Keeping one direction of a positive remainder for a linear rotor in an axial field

A linear rotor has H = L² + V with V = 16 cos θ − 2 cos²θ − 6 cos³θ, in units of its rotational constant. E₀ is its lowest energy with L_z = 1. Compare V with a solvable potential, then improve that bound by the Cauchy–Schwarz inequality.

Bounds are rounded outwards (lower ones down, upper ones up). Percentages come from the rounded numbers as printed.

Writing ψ = f(θ) sin θ e^(iϕ) turns H into −∇² + V on f, where ∇²f = f″ + 3f′ cot θ, with weight sin³θ, and V gains the constant 2. With c = cos θ ∈ [−1, 1] and the constant 2 included, V = −6c³ − 2c² + 16c + 2.

Without V, H₀ has the levels n(n + 3), with φ = 1 at energy e₀ = 0 and a gap Δ = 4 above it. The remainder P = V + 10 is nonnegative,
  V + 10 = −6c³ − 2c² + 16c + 12 = (c + 1)[(c + 1)(10 − 6c) + 2] ≥ 0
and dropping it gives E₀ ≥ −10.

Keep instead P ≥ |Pφ⟩⟨Pφ|/⟨P⟩ and H₀ ≥ e₀ + Δ(1 − |φ⟩⟨φ|). Their sum exceeds e₀ by at least the lower eigenvalue δ of a 2 × 2 matrix on the span of φ and Pφ, with trace Δ + ⟨P²⟩/⟨P⟩ and determinant Δ⟨P⟩. Averaging over the normalized measure, ⟨cⁿ⁺²⟩/⟨cⁿ⟩ = (n + 1)/(n + 5) and odd moments vanish, so ⟨c²⟩ = 1/5, ⟨c⁴⟩ = 3/35 and ⟨c⁶⟩ = 1/21. Then
  ⟨P⟩ = ⟨−6c³ − 2c² + 16c + 12⟩ = −2/5 + 12 = 58/5
  ⟨P²⟩ = ⟨36c⁶ + 24c⁵ − 188c⁴ − 208c³ + 208c² + 384c + 144⟩ = 12/7 − 564/35 + 208/5 + 144 = 856/5
  trace = 4 + (856/5)/(58/5) = 544/29 and determinant = 232/5
so E₀ ≥ −10 + δ = −10 + 272/29 − √((272/29)² − 232/5) > −7.07. From above, φ itself gives E₀ ≤ −10 + 58/5 = 8/5 = 1.6.

Take f = 1 − 3c + 3c², so that f′ = (3 − 6c) sin θ. With the same moments,
  norm = ⟨9c⁴ − 18c³ + 15c² − 6c + 1⟩ = 27/35 + 3 + 1 = 167/35
  kinetic = ⟨−36c⁴ + 36c³ + 27c² − 36c + 9⟩ = −108/35 + 27/5 + 9 = 396/35
  potential = ⟨−54c⁷ + 90c⁶ + 90c⁵ − 264c⁴ + 210c³ − 68c² + 4c + 2⟩ = 30/7 − 792/35 − 68/5 + 2 = −1048/35
and E₀ ≤ (396/35 − 1048/35)/(167/35) = −652/167 < −3.90.

So −7.07 ≤ E₀ ≤ −3.90, a gap of 40% of the height above the bottom of the well (7.97). Numerically (uncertified) E₀ ≈ −4.030. On the same scale the lower bounds −10.00 and −7.07 miss it by 75% and 38%, and the upper bounds 1.60 and −3.90 by 71% and 1.6%. The projection recovers 49% of what dropping P lost. Temple's inequality can't use this φ and this gap, because ⟨P⟩ ≥ Δ.